Critical couplings of the well e^(−r) + r e^(−2r), from Birman–Schwinger traces

In the continuum in three dimensions, H = −∇² − g v(r) (ħ = 1, mass ½), with v(r) = e^(−r) + r e^(−2r). Bound states with ℓ = 0 appear at couplings g₁ < g₂ < …. Bound the first two from the sums Tₙ = Σⱼ gⱼ⁻ⁿ, then repeat for v multiplied by e^(−r) and for v multiplied by r.

Bounds are rounded outwards (lower ones down, upper ones up). Percentages come from the printed numbers.

At zero energy the reduced radial function obeys f″ = −g v f. Starting from f(∞) = 1, it is regular when the Jost function D(g) = f(0) vanishes. In f = Σ(−g)ⁿfₙ, with f₀ = 1, each fₙ₊₁ is v fₙ integrated twice from infinity. With D = Σ(−g)ⁿdₙ:

v f₀ = e^(−r) + r e^(−2r)
f₁ = e^(−r) + (1/4 + r/4)e^(−2r)
d₁ = 1 + 1/4 = 5/4 = 1.25
v f₁ = e^(−2r) + (1/4 + 5r/4)e^(−3r) + (r/4 + r²/4)e^(−4r)
f₂ = e^(−2r)/4 + (13/108 + 5r/36)e^(−3r) + (7/512 + r/32 + r²/64)e^(−4r)
d₂ = 1/4 + 13/108 + 7/512 = 5309/13824 ≈ 0.3840422
v f₂ = e^(−3r)/4 + (13/108 + 7r/18)e^(−4r) + (7/512 + 131r/864 + 89r²/576)e^(−5r) + (7r/512 + r²/32 + r³/64)e^(−6r)
f₃ = e^(−3r)/36 + (17/864 + 7r/288)e^(−4r) + (38501/8640000 + 1189r/108000 + 89r²/14400)e^(−5r) + (53/165888 + 65r/55296 + r²/768 + r³/2304)e^(−6r)
d₃ = 1/36 + 17/864 + 38501/8640000 + 53/165888 = 5415137/103680000 ≈ 0.05222933
d₄ ≈ 0.003989215, d₅ ≈ 0.0001948502

Decimals are shown rounded, and later steps use unrounded values. D is the determinant Π(1 − g/gⱼ) of a positive kernel, so T₁ = d₁, T₂ = d₁T₁ − 2d₂, and so on by Newton's identities:

T₂ = 25/16 − 5309/6912 = 5491/6912 ≈ 0.7944155
T₃ = 27455/27648 − 26545/55296 + 5415137/34560000 = 11571631/17280000 ≈ 0.6696546
T₄ ≈ 0.8370682 − 0.3050891 + 0.06528666 − 0.01595686 ≈ 0.5813089
T₅ ≈ 0.5069400

Positivity means Tₙ^(−1/n) < g₁ < Tₙ₋₁/Tₙ. By Bonferroni's inequalities, the first zero of D cut off at order n is a lower bound for odd n and an upper one for even n. A validated node count gives 1.1455852 < g₁ < 1.1455853, and brackets give each printed bound's relative error, from the middle of that interval.

n | Tₙ^(−1/n) | Tₙ₋₁/Tₙ | zero at order n
1 | 0.80 (30%) | none | 0.80 (30%)
2 | 1.121 (2.1%) | 1.58 (38%) | 1.42 (24%)
3 | 1.1430 (0.23%) | 1.187 (3.6%) | 1.134 (1.0%)
4 | 1.14524 (0.030%) | 1.1520 (0.56%) | 1.14626 (0.059%)
5 | 1.145535 (0.0044%) | 1.1468 (0.11%) | 1.145559 (0.0023%)

Four traces also define a 2×2 Ritz problem, (T₁ − gT₂)(T₃ − gT₄) = (T₂ − gT₃)², or g² − 14.56589g + 15.41297 = 0. Its roots G₁ ≈ 1.14875 and G₂ ≈ 13.417 give g₁ ≤ 1.1488, 2.0 times closer than T₃/T₄, and g₂ ≤ 13.42. Taking G₂⁻⁴ ≈ 0.0000309 out of T₄ raises that trace's bound from 1.145244 to g₁ ≥ 1.145259, which removes 4.4% of its error. Taking G₁⁻² ≈ 0.75779 out of T₂ gives g₂ ≥ 5.22, which is 16% below the node count's g₂ ≈ 6.2130.

For v multiplied by e^(−r):
v f₀ = e^(−2r) + r e^(−3r)
f₁ = e^(−2r)/4 + (2/27 + r/9)e^(−3r)
d₁ = 1/4 + 2/27 = 35/108 ≈ 0.3240741
v f₁ = e^(−4r)/4 + (2/27 + 13r/36)e^(−5r) + (2r/27 + r²/9)e^(−6r)
f₂ = e^(−4r)/64 + (59/6750 + 13r/900)e^(−5r) + (7/5832 + r/243 + r²/324)e^(−6r)
d₂ = 1/64 + 59/6750 + 7/5832 = 149101/5832000 ≈ 0.02556602
d₃ ≈ 0.0008907059, d₄ ≈ 0.00001741281
T₂ = 1225/11664 − 149101/2916000 = 17461/324000 ≈ 0.05389198
T₃ = 122227/6998400 − 1043707/125971200 + 49877504681/18665908531200 ≈ 0.01185183
T₄ ≈ 0.003840870 − 0.001377803 + 0.0002886547 − 0.00006965122 ≈ 0.002682070
Then g² − 56.53981g + 229.7509 = 0, so 4.3942 ≤ g₁ ≤ 4.408 and, from T₂, 20.3 ≤ g₂ ≤ 52.2.

For v multiplied by r:
v f₀ = r e^(−r) + r²e^(−2r)
f₁ = (2 + r)e^(−r) + (3/8 + r/2 + r²/4)e^(−2r)
d₁ = 2 + 3/8 = 19/8 = 2.375
v f₁ = (2r + r²)e^(−2r) + (3r/8 + 5r²/2 + 5r³/4)e^(−3r) + (3r²/8 + r³/2 + r⁴/4)e^(−4r)
f₂ = (7/8 + r + r²/4)e^(−2r) + (109/324 + 149r/216 + 5r²/9 + 5r³/36)e^(−3r) + (57/2048 + 21r/256 + 27r²/256 + r³/16 + r⁴/64)e^(−4r)
d₂ = 7/8 + 109/324 + 57/2048 = 205577/165888 ≈ 1.239252
d₃ ≈ 0.2762221, d₄ ≈ 0.03397613
T₂ = 361/64 − 205577/82944 = 262279/82944 ≈ 3.162121
T₃ = 4983301/663552 − 3905963/1327104 + 51549673091/62208000000 ≈ 5.395482
T₄ ≈ 12.81426906 − 3.91866463 + 0.65602749 − 0.13590453 ≈ 9.415727
Then g² − 8.002385g + 4.249762 = 0, so 0.570874 ≤ g₁ ≤ 0.57194 and, from T₂, 3.08 ≤ g₂ ≤ 7.44.

In these two cases node counts give g₁ ≈ 4.3955 and 0.570962, and g₂ ≈ 24.217 and 3.5990, so g₂/g₁ goes from 5.42 to 5.51 and 6.30. Bargmann's 1/T₁ now falls short of g₁ by 30% and 26%, and T₂^(−1/2) by 2.0% and 1.5%.